Certifying the spin gap of a seven-site cluster with 11 bonds in the Hubbard model

The seven sites have one orbital each, and the 11 bonds are 1–2–…–7, 1–3, 1–6, 2–6, 3–5 and 4–7. The Hamiltonian is H = −t Σ hᵢⱼ + U Σ nᵢ↑nᵢ↓, where hᵢⱼ = Σσ (c†ᵢσ cⱼσ + h.c.) hops along a bond. Here t = −1 and U = 8, so energies are in units of |t|.

For seven electrons in this finite lattice model, E(S) is the lowest energy with total spin S. Which spin lies lowest, and by how much?

Bounds are rounded outwards (lower ones down, upper ones up, after a tiny safety margin that can shift even round values). Gaps and percentages come from the rounded numbers.

The one-electron levels are −2.35647, −1.66517, −1, −0.18075, 0.68473, 1.26683 and 3.25083, so seven free electrons leave an open shell, with one in the orbital at −0.18075. Site by site, the frontier orbital is (0.16, 0.16, 0.20, 0.32, −0.68, −0.39, 0.43) at −0.18075. The odd ring on sites 1, 2 and 6 puts the graph outside Lieb's theorem.

S | multiplets | free electrons | E(S) ≤ (numerical eigenvector)
1/2 | 784 | −10.22 | −2.681
3/2 | 392 | −8.54 | −2.327
5/2 | 48 | −5.61 | −1.517
7/2 | 1 | 0.00 | 0.001

The trial states suggest Δ = E(3/2) − E(1/2) ≈ 0.354, but a positive lower bound on Δ needs a lower bound on E(3/2) above −2.681. We minimize ⟨H⟩ over moments for which ⟨A†B⟩ is a positive semidefinite matrix, and verify the dual solution in interval arithmetic. The sector enters as ⟨A†Z⟩ = 0 for Z = Σnᵢ − 7 and the total Sᶻ − S and S⁺, which annihilate a multiplet's top state. Moments are averaged over the symmetry (1↔2). Rung 0 draws A and B from 1, cᵢσ, nᵢ, nᵢ↑nᵢ↓, cᵢ↑cᵢ↓ and the spins Sᵢ, and each later rung adds a family, all together with adjoints, spin-rotated images and i ↔ j.

rung | added | moments | seconds | E(1/2) ≥ | E(3/2) ≥ | Δ ≥ | Δ ≤
0 | – | 223 and 223 | 0.1 | −9.761 | −8.186 | −5.505 | 7.434
1 | nᵢ↓cᵢ↑ on the 7 sites | 317 and 317 | 0.2 | −4.029 | −3.266 | −0.585 | 1.702
2 | Sᶻᵢcⱼ↑ + S⁻ᵢcⱼ↓ on the 11 bonds | 887 and 887 | 1.2 | −3.065 | −2.662 | 0.019 | 0.738
3 | Sᶻᵢcₖ↑ + S⁻ᵢcₖ↓ on the 10 pairs i, k two bonds apart | 1687 and 1687 | 6.1 | −2.914 | −2.542 | 0.139 | 0.587
4 | Sᶻᵢ(nⱼ↓ − ½)cⱼ↑ + S⁻ᵢ(nⱼ↑ − ½)cⱼ↓ on the 11 bonds | 2761 and 2761 | 21 | −2.816 | −2.467 | 0.214 | 0.489
5 | nᵢcⱼ↑ on the 11 bonds | 4136 and 4136 | 56 | −2.810 | −2.453 | 0.228 | 0.483

Rung 2 is the first to prove Δ > 0, and the last bracket is 72% as wide as the expected gap. For the other spins, rung 1 without the condition on S⁺ gives E(S) ≥ −1.966 for all S ≥ 5/2. So the ground state is a doublet, and these bounds put every other spin at least 0.228 higher. Here the sectors are small enough for verified Cholesky factorizations of H − E. With the numerical eigenvectors they give −2.6815 ≤ E(1/2) ≤ −2.6814 and −2.3273 ≤ E(3/2) ≤ −2.3272, so 0.3541 ≤ Δ ≤ 0.3543. The differences of each rung's two lower bounds, 0.763, 0.403, 0.372, 0.349 and 0.357 from rung 1 on, are only estimates. At rung 3, a rotation-invariant mixture with only ⟨S²⟩ ≥ 15/4 has 755 moments and gives E(3/2) ≥ −2.690, a loss of 0.148. Keeping Sᶻ = 3/2 but dropping the condition on S⁺ gives −2.545, a loss of 0.003.

Some uncertified moments at rung 5, beside the symmetry-averaged trial states', are:

moment | S = 1/2, optimum | S = 1/2, trial | S = 3/2, optimum | S = 3/2, trial
⟨Sᶻ₁⟩ | 0.157 | 0.243 | 0.342 | 0.418
⟨Sᶻ₃⟩ | −0.075 | −0.138 | −0.001 | −0.228
⟨Sᶻ₄⟩ | −0.026 | −0.110 | 0.166 | 0.343
⟨Sᶻ₅⟩ | 0.219 | 0.228 | 0.356 | 0.405
⟨Sᶻ₆⟩ | −0.086 | −0.147 | −0.015 | −0.211
⟨Sᶻ₇⟩ | 0.155 | 0.181 | 0.310 | 0.355
⟨h₁₂⟩ | −0.467 | −0.034 | −0.142 | −0.017
⟨h₁₃⟩ | −0.459 | −0.569 | −0.463 | −0.452
⟨h₁₆⟩ | −0.422 | −0.498 | −0.459 | −0.436
⟨h₃₄⟩ | −0.443 | −0.166 | −0.554 | −0.694
⟨h₃₅⟩ | −0.461 | −0.435 | −0.375 | −0.414
⟨h₄₅⟩ | −0.484 | −0.567 | −0.335 | −0.091
⟨h₄₇⟩ | −0.619 | −0.687 | −0.435 | −0.149
⟨h₅₆⟩ | −0.478 | −0.401 | −0.475 | −0.509
electrons per orbital at −1.66517 | 1.461 | 1.422 | 1.445 | 1.418
electrons per orbital at −1.00000 | 1.234 | 1.000 | 1.063 | 1.000
electrons per orbital at −0.18075 | 1.037 | 1.097 | 1.014 | 1.004
electrons per orbital at 0.68473 | 0.752 | 0.844 | 0.784 | 0.691
electrons per orbital at 1.26683 | 0.605 | 0.667 | 0.783 | 0.966

For other values of U the first rungs give these lower bounds on Δ.

U | E(1/2) ≤ | E(3/2) ≤ | difference | rung 1 | rung 2 | rung 3
−8 | −28.911 | −22.589 | 6.322 | 5.567 | 5.756 | 5.894
−2 | −14.055 | −11.666 | 2.389 | 2.204 | 2.269 | 2.310
1 | −8.579 | −7.169 | 1.410 | 1.312 | 1.374 | 1.391
2 | −7.122 | −5.961 | 1.161 | 0.793 | 1.020 | 1.076
4 | −4.829 | −4.103 | 0.726 | −0.123 | 0.352 | 0.456
16 | −1.449 | −1.234 | 0.215 | −0.343 | 0.075 | 0.153